Ising model on the square lattice, with J₁, J₄, J₅ and J₆

The infinite square lattice consists of the integer points (x, y), with metric R² = x² + y². Each site has a spin σ = ±1, and H = Σ J σᵢσⱼ, counting each pair once, with couplings labelled by symmetry class.

class | R² | example | pairs per site
1 | 1 | (0,0) to (1,0) | 2
4 | 5 | (0,0) to (2,1) | 4
5 | 8 | (0,0) to (2,2) | 2
6 | 9 | (0,0) to (3,0) | 2

Bound the ground-state energy per site, E₀, for (J₁, J₄, J₅, J₆) = (5, 1, 1, −1), (10, −1, 1, −1), (−10, 1, 1, 1) and (2, 1, 2, −2).

With spatial averages C = ⟨σᵢσⱼ⟩, the energy per site is E = 2J₁C₁ + 4J₄C₄ + 2J₅C₅ + 2J₆C₆. An inequality that holds in every state of a small cluster can be averaged over all the cluster's symmetry images. That makes it a linear constraint on these moments in any configuration, periodic or not. Below, a, b, c, … are the values on a cluster's sites, in order, and brackets give the classes of their pairs. Each step adds a constraint that the last optimum violates, and minimizes E again. The steps were picked from a wider search, with the final certificate known.

For (5, 1, 1, −1), E = 10C₁ + 4C₄ + 2C₅ − 2C₆. Term by term, E ≥ −18 at the moments (C₁, C₄, C₅, C₆) = (−1, −1, −1, 1).
On the triangle a (0,0), b (1,0), c (2,2) [ab in class 1; bc in 4; ac in 5], ⟨(a+b+c)²⟩ = 3 + 2C₁ + 2C₄ + 2C₅ ≥ 1, as the sum is odd, so L₁ = 1 + C₁ + C₄ + C₅ ≥ 0. It was −2 at the last optimum; now linear programming gives E ≥ −14 at (−1, −1, 1, 1).
On the triangle a (0,0), b (3,0), c (1,2) [ac in 4; bc in 5; ab in 6], (a−b+c)² ≥ 1 gives L₂ = 1 + C₄ − C₅ − C₆ ≥ 0. It was −2; now E ≥ −12 at (−1, 0, 0, 1).
On the parallelogram a (1,1), b (−1,0), c (0,0), d (0,1) [bc, cd, da in 1; ab in 4], one of a = b, b ≠ c, c ≠ d, d ≠ a must fail. Their failure rates obey (1 − C₄)/2 + 3(1 + C₁)/2 ≥ 1, or L₃ = 2 + 3C₁ − C₄ ≥ 0. It was −1; now E ≥ −10 at (−1, −1, 1, −1).
The certificate is E + 10 = 4L₁ + 2L₂ + 2L₃, in which no term is negative. From above, a search of periodic cells suggests σ = −1 only where x + y ≡ 0 mod 2 (2-site √2×√2 cell). Per cell 4 of 4, 8 of 8, 0 of 4 and 4 of 4 pairs are antiparallel, which matches the optimum, so E₀ = −10.
Relative to the ordering energy (a uniformly random configuration’s energy minus this one’s), 10, the gap went 80%, 40%, 20%, 0, and dropping one constraint reopens it to 80% (L₁), 40% (L₂) or 20% (L₃). The simpler choice of σ = +1 everywhere has moments (1, 1, 1, 1), so the certificate's nonzero terms are L₁ = 4 and L₃ = 4, and it lies 4·4 + 2·4 = 24 above the lower bound.

For (10, −1, 1, −1), E = 20C₁ − 4C₄ + 2C₅ − 2C₆. With L₁ to L₃, E ≥ −16 at (−5/7, −1/7, −1/7, 1).
On the straight row a (2,0), b (−1,0), c (0,0), d (1,0) [bc, cd, da in 1; ab in 6], one of a = b, b ≠ c, c ≠ d, d ≠ a must fail. Their failure rates obey (1 − C₆)/2 + 3(1 + C₁)/2 ≥ 1, or L₄ = 2 + 3C₁ − C₆ ≥ 0. It was −8/7; now E ≥ −15 at (−1/2, 1/2, −1, 1/2).
On the sites of L₂, (b+c−a)² ≥ 1 gives L₅ = 1 − C₄ + C₅ − C₆ ≥ 0. It was −1; now E ≥ −72/5 at (−3/5, 1/5, −3/5, 1/5).
On a (1,−1), b (0,0), c (1,0), d (2,0), e (3,0), f (0,1), g (1,2), add these lines, whose means follow the arrows:
  2(cd + de) + ac + bc + bf → 7C₁
  −(ae + af + bg) → −3C₄
  eg → C₅
  −(ag + be) → −2C₆
  ce − cg → 0, in a further class 3, with R² = 4
Over 2⁷ states the least sum is −5, so L₆ = 5 + 7C₁ − 3C₄ + C₅ − 2C₆ ≥ 0. It was −4/5; now E ≥ −14 at (−2/3, 0, −1/3, 0).
The certificate is E + 14 = (3/2)L₁ + 4L₃ + L₄ + (1/2)L₆. Take σ = −1 only where 3x + 2y ≡ 0, 1, 2 mod 6 (6-site cell). Per cell 10 of 12, 12 of 24, 8 of 12 and 6 of 12 pairs are antiparallel, which matches the optimum, so E₀ = −14.
Relative to the ordering energy, 14, the gap went 14%, 7.1%, 2.9%, 0, and dropping one constraint reopens it to 14% (L₁), 29% (L₃), 5.7% (L₄) or 2.9% (L₆). For general couplings the multipliers are (J₁ + 6J₄ + 8J₅ + 3J₆)/6 on L₁, (2J₁ − 2J₅ + 6J₆)/3 on L₃, (J₁ + 6J₄ − 4J₅ − 3J₆)/3 on L₄ and (4J₅ − J₁ − 6J₄ − 3J₆)/6 on L₆. Varying J₄ alone, the proof holds for −3/2 ≤ J₄ ≤ −1/2. Below −3/2 the structure is beaten by σ = −1 only where 2x + y ≡ 0, 1 mod 4 (4-site cell), with moments (−1/2, 1/2, −1, −1/2). Above −1/2 it is beaten by σ = −1 only where x + y ≡ 0 mod 2 (2-site √2×√2 cell), with moments (−1, −1, 1, −1).

For (−10, 1, 1, 1), E = −20C₁ + 4C₄ + 2C₅ + 2C₆. With L₁ to L₆, E ≥ −28 at (1, −1, −1, −1).
On the sites of L₂, (a+b+c)² ≥ 1 gives L₇ = 1 + C₄ + C₅ + C₆ ≥ 0. It was −2; now E ≥ −24 at (1, −1, −1, 1).
On the sites of L₃, one of a ≠ b, b = c, c = d, d = a must fail. Their failure rates obey (1 + C₄)/2 + 3(1 − C₁)/2 ≥ 1, or L₈ = 2 − 3C₁ + C₄ ≥ 0. It was −2; now E ≥ −20 at (1, 1, −1, −1).
On the sites of L₁, (a−b+c)² ≥ 1 gives L₉ = 1 − C₁ − C₄ + C₅ ≥ 0. It was −2; now E ≥ −16 at (1, 1, 1, −1).
On the straight row a (2,0), b (1,0), c (0,0), d (−1,0) [ab, bc, cd in 1; da in 6], one of a = b, b = c, c = d, d ≠ a must fail. Their failure rates obey 3(1 − C₁)/2 + (1 + C₆)/2 ≥ 1, or L₁₀ = 2 − 3C₁ + C₆ ≥ 0. It was −2; now E ≥ −72/5 at (3/5, −1/5, −3/5, −1/5).
On a (0,−1), b (−1,0), c (0,0), d (1,0), e (2,0), f (2,1), g (0,2), add:
  −2(ac + bc) − 4(cd + de) → −12C₁
  2(ae + bg) → 4C₄
  2eg + af → 3C₅
  2(ag + be) → 4C₆
  2ab − (ad + df) → 0, in a further class 2, with R² = 2
  2ce − 2cg → 0, in class 3
Over 2⁷ states the least sum is −9, so L₁₁ = 9 − 12C₁ + 4C₄ + 3C₅ + 4C₆ ≥ 0. It was −8/5; now E ≥ −14 at (2/3, 0, −1/3, 0).
The certificate is E + 14 = (17/4)L₈ + (5/4)L₉ + L₁₀ + (1/4)L₁₁. Take σ = −1 only where y ≡ 0, 1, 2 mod 6 (6-site cell). Per cell 2 of 12, 12 of 24, 8 of 12 and 6 of 12 pairs are antiparallel, which matches the optimum, so E₀ = −14.
Relative to the ordering energy, 14, the gap went 100%, 71%, 43%, 14%, 2.9%, 0, and dropping one constraint reopens it to 35% (L₈), 4.8% (L₉), 14% (L₁₀) or 2.9% (L₁₁). For general couplings the multipliers are (6J₄ − 7J₁ − 4J₅ − 21J₆)/12 on L₈, (4J₅ − J₁ − 6J₄ − 3J₆)/4 on L₉, (3J₆ − J₁ − 6J₄ − 4J₅)/3 on L₁₀ and (J₁ + 6J₄ + 4J₅ + 3J₆)/12 on L₁₁. Varying J₄ alone, the proof holds for 1/2 ≤ J₄ ≤ 3/2. Below 1/2 the structure is beaten by σ = +1 everywhere, with moments (1, 1, 1, 1). Above 3/2 it is beaten by σ = −1 only where y ≡ 0, 1 mod 4 (4-site cell), with moments (1/2, −1/2, −1, 1/2).

For (2, 1, 2, −2), E = 4C₁ + 4C₄ + 4C₅ − 4C₆. With L₁ to L₁₁, E ≥ −8 at (−1/3, −1/3, −1/3, 1).
On a (−2,−2), b (0,−2), c (2,−2), d (0,−1), e (−2,0), f (−1,0), g (0,0), k (1,0), l (2,0), m (0,1), o (−2,2), p (0,2), r (2,2), add:
  7(bd + ef + kl + mp) + 2(dg + fg + gk + gm) → 36C₁
  2(ad + af + bf + bk + cd + ck + de + dl + em + fo + fp + kp + kr + lm + mo + mr) → 32C₄
  6(be + bl + ep + lp) + 4(ag + cg + go + gr) → 40C₅
  −5(bm + dp + ek + fl) → −20C₆
  2(ab + ae + bc + cl + eo + lr + op + pr) − 4(bg + eg + gl + gp) → 0, in class 3
  2(ac + ao + cr + or) − 4(bp + el) → 0, in a further class 9, with R² = 16
Over 2¹³ states the least sum is −48, so L₁₂ = 12 + 9C₁ + 8C₄ + 10C₅ − 5C₆ ≥ 0. It was −2; now E ≥ −64/9 at (−1/3, −2/9, −2/9, 1).
On a cluster of 13 sites, optimized weights (not listed), checked on all 2¹³ states, give L₁₃ = 33 + 30C₁ + 35C₄ + 13C₅ − 19C₆ ≥ 0. It was −20/3; now E ≥ −269/39 at (73/156, −31/52, −9/13, 47/52).
On the parallelogram a (2,0), b (−1,0), c (1,1), d (0,−1) [bc, cd, da in 4; ab in 6], one of a = b, b ≠ c, c ≠ d, d ≠ a must fail. Their failure rates obey (1 − C₆)/2 + 3(1 + C₄)/2 ≥ 1, or L₁₄ = 2 + 3C₄ − C₆ ≥ 0. It was −9/13; now E ≥ −20/3 at (2/15, −2/5, −3/5, 4/5).
The certificate is E + 20/3 = (5/4)L₅ + (1/6)L₁₂ + (1/12)L₁₃ + (1/3)L₁₄. Take σ = −1 only where 10x + 3y ≡ 0, 1, 2, 3, 4, 6, 12, 13, 14, 15, 21, 22, 23, 24, 25 mod 30 (30-site cell). Per cell 26 of 60, 84 of 120, 48 of 60 and 6 of 60 pairs are antiparallel, which matches the optimum, so E₀ = −20/3.
Relative to the ordering energy, 20/3, the gap went 20%, 6.7%, 3.5%, 0, and dropping one constraint reopens it to 4.9% (L₅), 2.0% (L₁₂), 6.7% (L₁₃) or 3.5% (L₁₄). The simpler choice of σ = −1 only where y ≡ 0, 1 mod 4 (4-site cell) has moments (1/2, −1/2, −1, 1/2), so the certificate's nonzero term is L₁₃ = 8, and it lies (1/12)·8 = 2/3 above the lower bound.

The searches whose results were kept took 2 s.